A Landau-level droplet of five spin-polarized fermions at L = 20 with Gaussian repulsion: bounds from smaller clusters

Five spin-polarized fermions in the plane are restricted to one Landau level, with orbitals of angular momentum 0, 1, 2, … and total angular momentum L = 20, which leaves 30 states. A pair of relative angular momentum m (odd) has the energy V_m = (3/4)^m, as for a Gaussian potential in the lowest level. Bound the least interaction energy E.

Bounds are rounded outwards (lower ones down, upper ones up), the certificate's constant down, and the first term of each S(x) up. Gaps come from the printed numbers.

The energy is Σ V_m n_m, where n_m ≥ 0 is the mean number of pairs with that m, so conditions on the n_m bound it from below. The m of the 10 pairs sum to 5/2 times the part of L that isn't in the centre of mass, so Σ m n_m ≤ 5·20/2 = 50, a mean m ≤ 5. The optimum, on the convex hull of V_m, is n₅ = 10, with V₅ = 243/1024, so E ≥ 10·(243/1024) → 2.37.

The guiding-centre structure factor at wave number √x is a mean square. Averaged over directions, that says S(x) = 2.5 exp(x/2) + Σ n_m L_m(x) ≥ 0, with Laguerre's L_m. With the first term rounded up, that optimum has S(0.7) ≈ 3.55 + 10·(−0.573) ≈ −2.2. Imposing it at 19 points up to x = 5 gives 2.96, at n₁ ≈ 1.05, n₃ ≈ 3.43 and n₇ ≈ 5.52 (rounded afterwards). The rounded certificate is V_m ≥ 0.6816 − 0.056 m + 0.31 L_m(0.6) for m = 1, 3, …, 19, so E ≥ 10·0.6816 − 0.056·50 − 0.31·3.38 ≥ 2.96.

Clusters give another bound. Let e_k(M) be the least energy of k particles with angular momentum M. Any k of the five have the same energy per pair as the whole, and a mean internal M ≤ 20(k − 1)/4, so the lower convex hull of e_k over all M ≤ 20 bounds that energy. Only M near the mean are listed, but the hull also takes in the others, bounded by diagonalization or by the hull for k − 1.
k = 3, mean M ≤ 10: for M = 5 to 15, e₃ ≥ 1.6463, 1.3463, 1.3463, 1.178, 0.9, 0.9, 0.8222, 0.6023, 0.6023, 0.578, 0.4027. The hull rests on M = 9 and 12, so E ≥ (10/3)·[(2/3)·0.9 + (1/3)·0.6023] ≥ 2.66.
k = 4, mean M ≤ 15: for M = 10 to 20, e₄ ≥ 2.6189, 2.6189, 2.3539, 2.1856, 1.9264, 1.9264, 1.7992, 1.6661, 1.4251, 1.4251, 1.3632. The hull rests on M = 14 and 18, so E ≥ (10/6)·[(3/4)·1.9264 + (1/4)·1.4251] ≥ 3.00.

From above, the best single configuration, in the orbitals 2, 3, 4, 5, 6, has n₁, n₃, …, n₁₅ ≈ 2.18, 1.97, 2.10, 2.11, 1.19, 0.45, 0, 0 and, from all its unrounded n_m, E ≤ 3.36. Diagonalization gives 1.63, 2.76, 1.94, 1.93, 1.20, 0.47, 0.07, 0.01 and E ≤ 3.22.
bound | largest matrix | E ≥ | gap/3.22 | time
pairs | 1 | 2.37 | 26% | –
pairs and S(x) | 1 | 2.96 | 8.1% | 3 ms
k = 3 | 19 | 2.66 | 17% | 30 ms
k = 4 | 47 | 3.00 | 6.8% | 20 ms

For L = 17 to 22, the best of these methods, rerun at each L, put E in [3.57, 3.93], [3.35, 3.62], [3.15, 3.48], [3.00, 3.22], [2.84, 3.22], [2.69, 3.01].